Gap of a valence-bond solid of spins 3/2 and 1

An infinite chain repeats the sites A, B, C, of spins 3/2, 1, 3/2. H = Σhᵢ has 2P(5/2) on AB, 2P(5/2) on BC and P(2) + 3P(3) on CA, where P(J) projects two neighbours on total spin J. Bound the bulk gap Δ.

All bounds are rounded outwards (lower ones down, upper ones up). The percentage width comes from the printed bounds, as does the percentage after “at least”, which is rounded down.

The ground state Ω has n = 1, 1, 2 spin-½ singlets on AB, BC, CA, which caps J at 3/2, 3/2, 1, and is unique by the AKLT argument. With x = Sᵢ·Sᵢ₊₁:
AB, BC: J = 1/2, 3/2, 5/2 has x = −5/2, −1, 3/2, so h = (2x + 5)(x + 1)/10
CA: J = 0, 1, 2, 3 has x = −15/4, −11/4, −3/4, 9/4, so h = −(4x + 15)(4x + 11)(4x − 27)/2880

Upper bounds. The single mode ΣuᵢSᵢᶻΩ is orthogonal to Ω. Sᵢᶻ raises a bond's total spin J by at most 1, so the bond costs K|uᵢ − uᵢ₊₁|², with K the product of the top J's probability, the mean squared matrix element and the first penalty. Correlations are ⟨SᵢᶻSⱼᶻ⟩ = (Sᵢ+1)(Sⱼ+1)/3 times −n/(n+2) for each bond between.
bond | J: probability | squared element | K | −n/(n+2)
AB | 1/2: 4/9, 3/2: 5/9 | 3/2 → 5/2: 3/10 | 1/3 | −1/3
BC | 1/2: 4/9, 3/2: 5/9 | 3/2 → 5/2: 3/10 | 1/3 | −1/3
CA | 0: 3/8, 1: 5/8 | 1 → 2: 2/3 | 5/12 | −1/2
For uᵢ = (−1)ⁱ a cell has energy 13/3 and squared norm 512/51, so Δ ≤ 221/512. Multiplying uᵢ by 4, 1, 4 on A, B, C changes these to 130/3 and 5402/51, so Δ ≤ 0.410. Optimizing a plane wave that alters Ω's matrix-product tensors on 1, 2, 3, 4 sites (9, 30, 108, 336 parameters, 0.4 s) gives Δ ≤ 0.409, 0.3817, 0.3804, 0.3803 at a phase per cell of π. On 3 sites, waves with Sᶻ = 0, 1, 2 give 0.3804, 0.3804, 0.935.

On three sites the penalized spins of the two bonds overlap by 6j symbols. The lowest sectors of h₁ + h₂ with several states in which both bonds can be penalized:
sites | total spin | bond spins | overlaps | least nonzero level
ABC | 1 | 5/2 × 5/2 | [[1/10]] | 9/5
ABC | 2 | 5/2 × 5/2 | [[3/10]] | 7/5
ABC | 3 | 5/2 × 5/2 | [[3/5]] | 4/5
BCA | 1 | 5/2 × 2 | [[√5/10]] | 10E² − 30E + 19 = 0, E = (15 − √35)/10
BCA | 2 | 5/2 × 2,3 | [[√35/10,√2/10]] | 50E³ − 300E² + 509E − 189 = 0, E = 0.5133
BCA | 3 | 5/2 × 2,3 | [[2√5/5,√5/5]] | 5E² − 30E + 41 = 0, E = (15 − 2√5)/5
CAB has the same least levels as BCA.
Over all sectors, listed or not, the nonzero levels are at least 4/5 on ABC; 0.5133 on BCA and CAB. As H² ≥ Σ(hᵢ + hᵢ₊₁)² − Σhᵢ², and h² is at most its largest weight times h, H² ≥ γH holds with γ, set by CA, equal to 0.5133 + 0.5133 − 3, which is not positive.

Lower bounds. Let εₘ be the least nonzero level of m consecutive terms with open ends. Terms more than 1 apart commute, so their products are ≥ 0, and ‖h‖ ≤ 3. Squaring the block and adding its translates, as Knabe did, then gives Δ ≥ (mεₘ − 3)/(m − 1), which no length below makes positive. Gosset and Mozgunov's weights j(m + 1 − j) on the terms give (28/27)(ε₆ − 9/28) at m = 6. More flexibly, a semidefinite program makes Σᵢⱼhᵢhⱼ/(m − |i − j|) − γΣhᵢ/m + Y⊗1 − 1⊗Y ≥ 0 on the block, where Y acts on the excited states of m − 1 terms, within each total spin. Over all translates Y cancels and only distant products are missing, so H² ≥ γH and Δ ≥ γ.
m | largest matrix | εₘ ≥ | its total spin and sites | Gosset–Mozgunov | unknowns in Y | γ | seconds
2 | 3 | 0.5133 | 2, BCA | none | 4 | fails (≈ −0.33) | 0.03
3 | 9 | 0.4285 | 2, BCAB | none | 36 | 0.285 | 0.1
4 | 30 | 0.4320 | 1/2, ABCAB | none | 336 | 0.3733 | 0.2
5 | 81 | 0.4222 | 2, BCABCA | none | 3247 | 0.3791 | 8
6 | 276 | 0.4017 | 2, BCABCAB | 0.0832 | – | not run | 0.6

What mattered at m = 4. Each version of that inequality is limited by a worst block state (uncertified), whose products at distance 0, 1, … add up to about the best γ, in units of its energy. With Y = 0 it has 11, 39, 39, 11% of its energy on successive terms (averaged over degenerate states), whereas Y forces equal shares, on average over where the block starts.
version | % of its energy in the leading parts of h | products by distance | γ
Y = 0 | CA(2): 58, AB(5/2): 21, BC(5/2): 21, the rest: <1 | 1.425, −1.365, 0.117, 0.001 | 0.177
no products beyond distance 1 | CA(2): 47, AB(5/2): 26, BC(5/2): 26, CA(3): 1 | 1.531, −1.407 | 0.123
full | CA(2): 60, AB(5/2): 20, BC(5/2): 20, the rest: <1 | 1.397, −1.133, 0.107, 0.002 | 0.3733

So 0.3791 ≤ Δ ≤ 0.3803, a width of 0.32% of the upper bound. The bound from the best explicit u above is too high by at least 7.8%.